Sobolev-type inequalities for a linear-plus-quadratic potential in three dimensions

(a) A particle in three dimensions has H = −∇² + V with V = r² + r/2 (ħ²/2m = 1). E₀ is its lowest energy. Bound E₀ from below by integrals over the classically allowed region.
(b) E₀ is its lowest energy with angular momentum ℓ = 2. The rest is as in (a).
(c) E₀ is its lowest energy with angular momentum ℓ = 3. The rest is as in (a).

Bounds are rounded outwards (lower ones down, upper ones up), and integrals are rounded up. Gaps and percentages come from the rounded numbers as printed.

(a) The ground state has no node, so work among radial states. Here ∇²ψ = ψ″ + 2ψ′/r, with weight r².

On the line, a well −v binds with energy at most κ², where κ^(2p − 1) = Cₚ∫vᵖ, C₁ = 1/2, C₂ = 3/16 and C₃ = 5/36 (Keller's sharp form of Sobolev's inequality). In the variable ln r, H ≥ μ says that the well r²(μ − V) binds with κ ≤ 1/2. V increases, so for μ = V(R) it is enough that Cₚ∫r^(2p − 1)(μ − V)ᵖ dr over (0, R) is at most (1/2)^(2p − 1).

With r = Rs, μ − V = a(1 − s²) + b(1 − s), where a = R² and b = R/2. Let Iₚ = ∫r^(2p − 1)(μ − V)ᵖ over (0, R).

I₁ = R²(a/4 + b/6) = R⁴/4 + R³/12. At R = 1.3, with each term rounded up, that is at most 0.7141 + 0.1831 = 0.8972, within the allowed 1, so E₀ ≥ 1.3² + (1/2)·1.3 = 117/50 = 2.34.

I₂ = R⁴(a²/24 + 11ab/210 + b²/60) = R⁸/24 + 11R⁷/420 + R⁶/240. At R = 1.3, with each term rounded up, that is at most 0.3399 + 0.1644 + 0.0202 = 0.5245, within the allowed 2/3, so E₀ ≥ 1.3² + (1/2)·1.3 = 117/50 = 2.34.

I₃ = R⁶(a³/120 + 71a²b/4620 + ab²/105 + b³/504) = R¹²/120 + 71R¹¹/9240 + R¹⁰/420 + R⁹/4032. At R = 1.2, with each term rounded up, that is at most 0.0744 + 0.0571 + 0.0148 + 0.0013 = 0.1476, within the allowed 9/40, so E₀ ≥ 1.2² + (1/2)·1.2 = 51/25 = 2.04.

Upper bound. The mean energy of any trial state is at least E₀. The state ψ = e^(−a²r²/2) has ⟨rⁿ⁺²⟩/⟨rⁿ⟩ = (n + 3)/(2a²) and ⟨r⟩ = 2/(√π·a), and kinetic energy 3a²/2. So ⟨H⟩ = 3a²/2 + 3/(2a²) + 1/(√π·a), which has a minimum near a = 1.05, and a = 13/12 gives E₀ ≤ 169/96 + 216/169 + 12/(13√π) < 3.560.

So 2.340 ≤ E₀ ≤ 3.560, a gap of 34% of the zero-point energy. Numerically (uncertified) E₀ ≈ 3.5512. On the same scale the lower bounds 2.340, 2.340 and 2.040 miss it by 34%, 34% and 43%, and the upper by 0.25%.

(b) Writing ψ = r²Yf(r), with Y a spherical harmonic, makes f a radial function in 7 dimensions, with ∇²f = f″ + 6f′/r and weight r⁶.

In the variable ln r, H ≥ μ says that the well r²(μ − V) binds with κ ≤ 5/2. V increases, so for μ = V(R) it is enough that Cₚ∫r^(2p − 1)(μ − V)ᵖ dr over (0, R) is at most (5/2)^(2p − 1).

With r = Rs, μ − V = a(1 − s²) + b(1 − s), where a = R² and b = R/2.

I₁ = R²(a/4 + b/6) = R⁴/4 + R³/12. At R = 2, with each term rounded up, that is at most 4 + 0.667 = 4.667, within the allowed 5, so E₀ ≥ 2² + (1/2)·2 = 5.

I₂ = R⁴(a²/24 + 11ab/210 + b²/60) = R⁸/24 + 11R⁷/420 + R⁶/240. At R = 2.5, with each term rounded up, that is at most 63.58 + 15.99 + 1.02 = 80.59, within the allowed 250/3, so E₀ ≥ 2.5² + (1/2)·2.5 = 15/2 = 7.5.

I₃ = R⁶(a³/120 + 71a²b/4620 + ab²/105 + b³/504) = R¹²/120 + 71R¹¹/9240 + R¹⁰/420 + R⁹/4032. At R = 2.49, with each term rounded up, that is at most 473.4 + 175.3 + 21.9 + 1 = 671.6, within the allowed 5625/8, so E₀ ≥ 2.49² + (1/2)·2.49 = 74451/10000 = 7.4451.

Upper bound. The state f = e^(−a²r²/2) has ⟨rⁿ⁺²⟩/⟨rⁿ⟩ = (n + 7)/(2a²) and ⟨r⟩ = 16/(5√π·a), and kinetic energy 7a²/2. So ⟨H⟩ = 7a²/2 + 7/(2a²) + 8/(5√π·a), which has a minimum near a = 1.03, and a = 26/25 gives E₀ ≤ 2366/625 + 4375/1352 + 20/(13√π) < 7.8896.

So 7.5000 ≤ E₀ ≤ 7.8896, a gap of 4.9% of the height above the bottom of the well. Numerically (uncertified) E₀ ≈ 7.88841. On the same scale the lower bounds 5.0000, 7.5000 and 7.4451 miss it by 37%, 4.9% and 5.6%, and the upper by 0.015%.

(c) Writing ψ = r³Yf(r), with Y a spherical harmonic, makes f a radial function in 9 dimensions, with ∇²f = f″ + 8f′/r and weight r⁸.

In the variable ln r, H ≥ μ says that the well r²(μ − V) binds with κ ≤ 7/2. V increases, so for μ = V(R) it is enough that Cₚ∫r^(2p − 1)(μ − V)ᵖ dr over (0, R) is at most (7/2)^(2p − 1).

With r = Rs, μ − V = a(1 − s²) + b(1 − s), where a = R² and b = R/2.

I₁ = R²(a/4 + b/6) = R⁴/4 + R³/12. At R = 2.2, with each term rounded up, that is at most 5.857 + 0.888 = 6.745, within the allowed 7, so E₀ ≥ 2.2² + (1/2)·2.2 = 297/50 = 5.94.

I₂ = R⁴(a²/24 + 11ab/210 + b²/60) = R⁸/24 + 11R⁷/420 + R⁶/240. At R = 2.85, with each term rounded up, that is at most 181.4 + 40 + 2.3 = 223.7, within the allowed 686/3, so E₀ ≥ 2.85² + (1/2)·2.85 = 3819/400 = 9.5475.

I₃ = R⁶(a³/120 + 71a²b/4620 + ab²/105 + b³/504) = R¹²/120 + 71R¹¹/9240 + R¹⁰/420 + R⁹/4032. At R = 2.88, with each term rounded up, that is at most 2714 + 869 + 94 + 4 = 3681, within the allowed 151263/40, so E₀ ≥ 2.88² + (1/2)·2.88 = 6084/625 = 9.7344.

Upper bound. The state f = e^(−a²r²/2) has ⟨rⁿ⁺²⟩/⟨rⁿ⟩ = (n + 9)/(2a²) and ⟨r⟩ = 128/(35√π·a), and kinetic energy 9a²/2. So ⟨H⟩ = 9a²/2 + 9/(2a²) + 64/(35√π·a), which has a minimum near a = 1.03, and a = 26/25 gives E₀ ≤ 3042/625 + 5625/1352 + 160/(91√π) < 10.0197.

So 9.7344 ≤ E₀ ≤ 10.0197, a gap of 2.8% of the height above the bottom of the well. Numerically (uncertified) E₀ ≈ 10.01712. On the same scale the lower bounds 5.9400, 9.5475 and 9.7344 miss it by 41%, 4.7% and 2.8%, and the upper by 0.026%.